Ground-state bootstrap of a loop of three Josephson junctions

Superconducting islands 1 and 2 and the ground, 0, are joined by the junctions 1–0, 1–2 (two pairs at a time, flux phase π) and 2–0 (area 0.5). A junction of the default area, 1, has capacitance C and Josephson energy 3, in units of e²/2C. H = 4nᵀc⁻¹n + V, where c is the capacitance matrix in units of C, nⱼ = −i ∂/∂φⱼ counts Cooper pairs, with no cut-off, and
  V = −3 cos φ₁ − 1.5 cos φ₂ + 3 cos(2φ₁ − 2φ₂).
Bound the ground energy E₀ on both sides.

Bounds are rounded outwards (lower ones down, upper ones up). Gaps and growth factors come from the printed numbers.

Here c = [2, −1; −1, 1.5], so the charging energy is 3n₁² + 4n₁n₂ + 4n₂². The ground state is invariant under (φ₁, φ₂) → (−φ₁, −φ₂). For an angle θ, write i[H, θ] = 2κm with [θ, m] = i, and V′ = i[m, V]. The stationarity of m sin tθ is the recursion 2κt⟨m cos tθ m⟩ = ⟨V′ sin tθ⟩ − ½κt³⟨cos tθ⟩. For instance, at t = 1:
  θ = 2φ₁ − 2φ₂: κ = 12, m = (n₁ − 2n₂)/6, V′ = 0.5 sin φ₁ − 0.5 sin φ₂ − 3 sin(2φ₁ − 2φ₂)
    ⟨m cos θ m⟩ = (−6 + ⟨cos(2φ₁ − φ₂)⟩ + ⟨cos(φ₁ − 2φ₂)⟩ − 24⟨cos(2φ₁ − 2φ₂)⟩ − ⟨cos(3φ₁ − 2φ₂)⟩ − ⟨cos(2φ₁ − 3φ₂)⟩ + 6⟨cos(4φ₁ − 4φ₂)⟩)/96
  θ = φ₁: κ = 3, m = (3n₁ + 2n₂)/3, V′ = 3 sin φ₁ + sin φ₂ − 2 sin(2φ₁ − 2φ₂)
    ⟨m cos θ m⟩ = (3 − 3⟨cos φ₁⟩ − 3⟨cos 2φ₁⟩ − ⟨cos(φ₁ + φ₂)⟩ + ⟨cos(φ₁ − φ₂)⟩ − 2⟨cos(φ₁ − 2φ₂)⟩ + 2⟨cos(3φ₁ − 2φ₂)⟩)/12
  θ = φ₂: κ = 4, m = 0.5n₁ + n₂, V′ = 1.5 sin φ₁ + 1.5 sin φ₂ + 3 sin(2φ₁ − 2φ₂)
    ⟨m cos θ m⟩ = (3 − 8⟨cos φ₂⟩ − 3⟨cos(φ₁ + φ₂)⟩ + 3⟨cos(φ₁ − φ₂)⟩ − 3⟨cos 2φ₂⟩ − 6⟨cos(2φ₁ − φ₂)⟩ + 6⟨cos(2φ₁ − 3φ₂)⟩)/32

For a real periodic F, H is the local energy ε = (H exp F)/exp F plus a positive form in the operators ∂ⱼ − ∂ⱼF. Take
  F = 0.57 cos φ₁ + 0.28 cos φ₂ − 0.18 cos(2φ₁ − 2φ₂)
  ∂₁F = −0.57 sin φ₁ + 0.36 sin(2φ₁ − 2φ₂)
  ∂₂F = −0.28 sin φ₂ − 0.36 sin(2φ₁ − 2φ₂)
  ε = −0.83855 − 1.29 cos φ₁ − 0.38 cos φ₂ + 0.48735 cos 2φ₁ + 0.3192 cos(φ₁ + φ₂) − 0.3192 cos(φ₁ − φ₂) + 0.1568 cos 2φ₂ + 0.2016 cos(2φ₁ − φ₂) + 0.2052 cos(φ₁ − 2φ₂) + 0.84 cos(2φ₁ − 2φ₂) − 0.2052 cos(3φ₁ − 2φ₂) − 0.2016 cos(2φ₁ − 3φ₂) + 0.1944 cos(4φ₁ − 4φ₂)
A sum of squares proves ε ≥ −2.68, so E₀ ≥ −2.68. With more harmonics,
  F = 0.71 cos φ₁ + 0.25 cos φ₂ − 0.04 cos 2φ₁ − 0.01 cos(φ₁ + φ₂) − 0.04 cos(φ₁ − φ₂) − 0.2 cos(2φ₁ − 2φ₂)
  ε = −1.1337 − 0.6646 cos φ₁ − 0.4361 cos φ₂ + 0.27575 cos 2φ₁ + 0.2418 cos(φ₁ + φ₂) − 0.527 cos(φ₁ − φ₂) + 0.0934 cos 2φ₂ − 0.1704 cos 3φ₁ − 0.0755 cos(2φ₁ + φ₂) + 0.2116 cos(2φ₁ − φ₂) − 0.015 cos(φ₁ + 2φ₂) + 0.264 cos(φ₁ − 2φ₂) + 0.0096 cos 4φ₁ + 0.004 cos(3φ₁ + φ₂) − 0.0008 cos(3φ₁ − φ₂) + 0.00055 cos(2φ₁ + 2φ₂) + 0.6024 cos(2φ₁ − 2φ₂) + 0.004 cos(φ₁ − 3φ₂) − 0.284 cos(3φ₁ − 2φ₂) − 0.2 cos(2φ₁ − 3φ₂) + 0.032 cos(4φ₁ − 2φ₂) + 0.048 cos(3φ₁ − 3φ₂) + 0.24 cos(4φ₁ − 4φ₂)
Now ε ≥ −2.34, so E₀ ≥ −2.34.

At level L, an operator O combines products of up to L of V's exponentials, and of up to L − 1 with one nⱼ. Every state has ⟨O†O⟩ ≥ 0, and the ground state is stationary and has ⟨O†[H, O]⟩ ≥ 0 too. The least and greatest ⟨H⟩ that they allow bound E₀, by exactly checked semidefinite duals. The gap is from the lower bound to the best trial energy, relative to the energy gained from V, −E₀ ≈ 1.75.

L | operators | lower, from ⟨O†O⟩ alone | lower | upper | gap | seconds
1 | 9 | −2.96 | −2.46 | none | 0.41 | 0.07
2 | 39 | −1.804 | −1.7580 | 0.41 | 0.0045 | 0.7
3 | 103 | −1.7548 | −1.7500428 | −0.82 | 1.7×10⁻⁶ | 18

Trial states give E₀ ≤ −1.38 (a product state) and E₀ ≤ −1.7500399 (all |nⱼ| ≤ 15). The bootstrap's upper bound can't pass about −1.44, the ground energy with n shifted by (0, 0.5), whose commutators are the same. With constraints left out at level 2:

restriction | lower | distance from the best trial energy grows by
no exponential multiplies an nⱼ | −1.825 | ×9.4
⟨O†[H, O]⟩ ≥ 0 only at level 1, stationarity kept | −1.795 | ×5.6
no product of two exponentials | −1.89 | ×18
no new operator uses 2φ₁ − 2φ₂ | −1.837 | ×11
no new operator uses φ₂ | −1.830 | ×10

The constraints bound other means too. The last two columns are uncertified.

mean of | certified at level 2, with ⟨H⟩ ≤ the trial energy | an optimum of ⟨O†O⟩ ≥ 0 at level 1 | product state
cos φ₁ | [0.593, 0.633] | 0.69 | 0.61
cos(2φ₁ − 2φ₂) | [−0.246, −0.218] | −0.43 | 0.0015
cos φ₂ | [0.286, 0.342] | 0.63 | 0.31
n₁² | [0.322, 0.371] | 0.35 | 0.23
n₁n₂ | [−0.133, −0.104] | −0.17 | 0 within 10⁻⁴
n₂² | [0.152, 0.193] | 0.25 | 0.052

Second-order perturbation theory gives −2.156, which is provably too low.